Moment hierarchy for the spin-1/2 anisotropic XY model on a bond-depleted square lattice, J = (−0.8, 1, 1, 1), η = 0.5

Spins 1/2 with Pauli matrices X, Y, Z sit on an infinite square lattice with 3/10 of its bonds removed. Its 2D cell has five sites (A, B1, B2, C1, C2), and B1(1,0) is B1 shifted by (1,0) cells. Each cell's seven bonds form four symmetry classes:
class 1, J₁ = −0.8: B1–C2, B2–C1 (making dimers)
class 2, J₂ = 1: A–B1(1,0), A–B2(−1,0) (making three-site paths)
class 3, J₃ = 1: C1–C2(−1,1) (making dimers)
class 4, J₄ = 1: A–B1, A–B2 (making three-site paths)
H = Σ J (XᵢXⱼ + η YᵢYⱼ) counts each bond once, with η = 0.5. Bound the ground-state energy per site, e.

Bounds and proved ranges are rounded outwards (lower ends down, upper ends up), and a tiny safety margin can shift even round values. Gaps and percentages come from the printed numbers.

Let x₁, x₂, x₃, x₄ be the means of ⟨XX⟩ over each class and y₁, y₂, y₃, y₄ those of ⟨YY⟩ over each class. Then e = −0.32 x₁ + 0.4 x₂ + 0.2 x₃ + 0.4 x₄ − 0.16 y₁ + 0.2 y₂ + 0.1 y₃ + 0.2 y₄. One bond splits into blocks with ZZ = −1 and 1, with levels −1.2, 1.2, −0.4, 0.4 in class 1; −1.5, 1.5, −0.5, 0.5 in classes 2, 3 and 4. Term by term, e ≥ −(2/5) × 1.2 − 1.5 = −1.9800.

Any state bounds e from above. These repeat a unit along the given cell vectors, perhaps with commuting or disjoint gates on top, so that interval arithmetic can evaluate them on the infinite lattice.
optimized unit | repeated by | e ≤
ten unentangled spins | (1,0) (1,−2) | −1.32 + 10⁻⁶
ten spins with 14 commuting gates exp(−iθSᶻSᶻ), one a bond, in local axes | (1,0) (1,−2) | −1.3656
two 10-site clusters | (2,0) (0,2) | −1.3566
two 10-site clusters joined by five 4-site gates | (2,0) (1,−2) | −1.3672

The matrix ⟨P†Q⟩ over any list of operators is positive semidefinite in every state. A ground state averaged over symmetries keeps its energy, so entries can be equated under translations and 2 point operations, and many vanish or coincide by spin symmetries and time reversal. Optimizing over the remaining entries, or moments, is a semidefinite program, whose dual certificate is verified in interval arithmetic. Lists are centred on A, B1 and C1, with 1 included, and reach is the sum of an operator's sites' distances from the centre, in bonds. For example, with A, B1(1,0), B1, B2(−1,0) as sites 0 to 3, the matrix's real part includes
P \ Q | X₀ | X₁ | X₂ | iZ₀Y₂ | iZ₀Y₃
X₀ | 1 | x₂ | x₄ | y₄ | y₂
X₁ | x₂ | 1 | ⟨X₁X₂⟩ | 0 | 0
X₂ | x₄ | ⟨X₁X₂⟩ | 1 | −⟨Z₀Z₂⟩ | 0
iZ₀Y₂ | y₄ | 0 | −⟨Z₀Z₂⟩ | 1 | ⟨Y₂Y₃⟩
iZ₀Y₃ | y₂ | 0 | 0 | ⟨Y₂Y₃⟩ | 1

rung | operators added (how many at each centre) | moments | e ≥ | relative gap to −1.3672 | seconds
1 | X, Y, Z to reach 1 (15+12+9); H's own bond strings to reach 1 (8+6+4) | 36 | −1.4759 | 8.0% | <0.1
2 | X, Y, Z to reach 2 (33+30+18); H's own bond strings to reach 3 (24+20+10) | 253 | −1.4759 | 8.0% | <0.1
3 | other Pauli strings on bonds to reach 1 (28+21+14) | 307 | −1.3886 | 1.6% | 0.1
4 | products of spins two steps apart to reach 2 (108+81+36) | 1140 | −1.3772 | 0.73% | 0.7
5 | three-spin products to reach 2 (162+81+27) | 1140 | −1.3738 | 0.48% | 0.8
6 | H's own bond strings to reach 5 (40+40+26); other Pauli strings on bonds to reach 3 (84+70+35); three-spin products to reach 4 (432+297+108) | 4331 | −1.3693 | 0.15% | 25
Three-spin products live on connected triples.

Starting from rung 5's −1.3738, each group of operators is either dropped or extended by one shell, and the extensions' gains were used to choose rung 6:
operators | e ≥ if dropped | next reach (how many) | moments | e ≥ if extended
X, Y, Z | −1.3738 | 3 (57+54+39) | 2181 | −1.3716
H's own bond strings | −1.3747 | 5 (40+40+26) | 1896 | −1.3711
other Pauli strings on bonds | −1.3741 | 3 (84+70+35) | 2262 | −1.3714
products of spins two steps apart | −1.3789 | not run | – | –
three-spin products | −1.3772 | 3 (378+270+108) | 2262 | −1.3700
Dropping products of spins two steps apart costs most, 0.0051 or 77% of that rung's gap. Of the extensions that were run, that of three-spin products gains most, 0.0038 or 58% of that rung's gap. Adding other Pauli strings on bonds gained 0.0873 at first, but only 0.0003 of that is lost by dropping them now.

Rung 6 raises the −1.9800 found by hand to −1.3693, with a separate certificate that isn't printed. So −1.3693 ≤ e ≤ −1.3672. Diagonalizing 10 sites with periods (2,0) (0,1) gives an uncertified −1.1405, which the upper bound rules out for the infinite lattice. Minimizing and maximizing a mean under rung 5 and e ≤ −1.3672 bounds it too.
symmetry-averaged mean | rung 6, uncertified | best trial state | proved range
x₁ | 0.939 | 0.942 | 0.859 to 0.983
x₂ | −0.961 | −0.968 | −0.985 to −0.896
x₃ | −0.979 | −0.982 | not run
x₄ | −0.961 | −0.968 | not run
y₁ | 0.150 | 0.134 | not run
y₂ | −0.122 | −0.108 | not run
y₃ | −0.310 | −0.302 | not run
y₄ | −0.122 | −0.108 | −0.239 to −0.044
XX on A–C1 (2 steps) | −0.916 | not run | −0.965 to −0.818
XX on A–A(1,0) (2 steps) | 0.946 | not run | 0.851 to 0.984
XX on A–B1(−1,0) (3 steps) | −0.949 | not run | −0.993 to −0.815
XX on A–B1(2,0) (3 steps) | −0.949 | not run | not run
XX on A–C1(1,0) (4 steps) | −0.919 | not run | not run

At other values of η, rung 5 and a state with commuting gates, its repeating unit and angles chosen afresh for each row, give these bounds, beside some of the rung's uncertified means:
η | e ≥ | e ≤ | relative gap | y₁ | y₂ | y₃ | y₄ | XX on A–C1
−0.1 | −1.3220 | −1.3218 | 0.015% | −0.03 | 0.02 | 0.06 | 0.02 | −1.00
0.1 | −1.3220 | −1.3218 | 0.015% | 0.03 | −0.02 | −0.06 | −0.02 | −1.00
0.3 | −1.3384 | −1.3367 | 0.13% | 0.10 | −0.07 | −0.19 | −0.07 | −0.97
0.7 | −1.4335 | −1.4072 | 1.9% | 0.28 | −0.24 | −0.45 | −0.24 | −0.80
0.9 | −1.5296 | −1.4596 | 4.8% | 0.46 | −0.42 | −0.62 | −0.42 | −0.59
1.3 | −1.9001 | −1.8515 | 2.6% | 0.84 | −0.84 | −0.93 | −0.84 | −0.13